Frustrating spins 1/2 on a 10-site fragment of the face-centred cubic lattice

All 10 sites have spin s = 1/2. H = Σ J Sᵢ·Sⱼ over 15 bonds:
J = 1 on 1–3, 2–3, 3–5, 3–6, 3–7, 4–8, 5–8, 6–8, 8–9, 8–10
J = x on 1–2, 4–5, 5–6, 6–7, 9–10
As x rises from 0, bound the first point x* at which the ground state's total spin changes.

Bounds are rounded outwards (lower ones down, upper ones up), and the intercepts and slopes of the states' lines are rounded up. Percentages come from the printed bounds.

Write H = A + xB. For x ≤ 0, Lieb–Mattis applies to the sublattices {1,2,4,5,6,7,9,10} and {3,8}, of spins 8×1/2 = 4 and 2×1/2 = 1, so S = 3. Let E be the lowest energy with S = 3, and F that of the other 5 sectors. Certified diagonalization (<0.1 s) gives, at x = 0:
S | multiplets | energy ≥ | slope ⟨B⟩ ≤
0 | 42 | −2.699 | 0.615
1 | 90 | −3.012 | 0.868
2 | 75 | −3.251 | 1.051
3 | 35 | −3.466 | 1.227
4 | 9 | −0.725 | 1.223
5 | 1 | 2.499 | 1.251

Split B into solvable pieces, with S(…) summing spins:
  0.5 S₅·S(4,6) ≥ −0.5×(1/2)×(1 + 1) = −0.5; likewise S₆·S(5,7)
  S₁·S₂ ≥ −(1/2)×(1/2 + 1) = −0.75; likewise S₉·S₁₀
  0.5 S₄·S₅ ≥ −0.5×(1/2)×(1/2 + 1) = −0.375; likewise S₆·S₇
Pairs in several pieces get their full J: 2×0.5 = 1 on 4–5, 5–6 (and pairs equivalent by symmetry). So B ≥ −2×0.5 − 2×0.75 − 2×0.375 = −3.25. By Weyl, F ≥ −3.251 − 3.25x while E's state at x = 0 gives E ≤ −3.465 + 1.227x, so x* ≥ 0.214/4.477 ≥ 0.0477.

E and F are concave, so they lie above their chords and below their states' lines ⟨A⟩ + x⟨B⟩. The spin holds while one of E's lines is under F's chords, and has changed once one of F's lines is under E's chords. A coarse scan first finds the spin changed at x = 0.5, so start there.
x = 0.5: E ≥ −2.855 with line −3.461 + 1.216x, and F ≥ −2.985 (S = 0) with line −1.867 − 2.234x.
  −3.465 + 1.227x minus F's chord is −0.214 at 0 and 0.1335 at 0.5, so x* ≥ 0.5×0.214/0.3475 ≥ 0.30.
  −1.867 − 2.234x minus E's chord is 1.599 at 0 and −0.129 at 0.5, so x* ≤ 0.5×1.599/1.728 ≤ 0.47.
x = 0.4: E ≥ −2.976 with line −3.463 + 1.219x, and F ≥ −2.953 (S = 2) with line −3.037 + 0.213x.
  [0, 0.4] is safe: at worst, at 0.4, −2.975 < −2.953.
  −3.463 + 1.219x minus F's chord is −0.0224 at 0.4 and 0.1315 at 0.5, so x* ≥ 0.4 + 0.1×0.0224/0.1539 ≥ 0.4145.
  −3.037 + 0.213x minus E's chord is 0.0242 at 0.4 and −0.0755 at 0.5, so x* ≤ 0.4 + 0.1×0.0242/0.0997 ≤ 0.4243.
x = 0.43: E ≥ −2.9393 with line −3.4628 + 1.2178x, and F ≥ −2.9477 (S = 2) with line −2.9987 + 0.119x.
  −3.4628 + 1.2178x minus F's chord is −0.02268 at 0.4 and 0.008554 at 0.43, so x* ≥ 0.4 + 0.03×0.02268/0.031234 ≥ 0.4217.
  −2.9987 + 0.119x minus E's chord is 0.0249 at 0.4 and −0.00823 at 0.43, so x* ≤ 0.4 + 0.03×0.0249/0.03313 ≤ 0.4226.

So 0.4217 ≤ x* ≤ 0.4226. The width is 0.21% of the lower end, and Weyl's bound reached 11% of that end. To first order in x, S = 2 would cross at (−3.251 + 3.466)/(1.227 − 1.051) ≈ 1.22. Classical spins start to cant near 0.423. Further diagonalization finds a ground state with S = 2 at x = 0.424; S = 0 at x = 0.5, 1, 1.5, 2, 3, 5 and 10.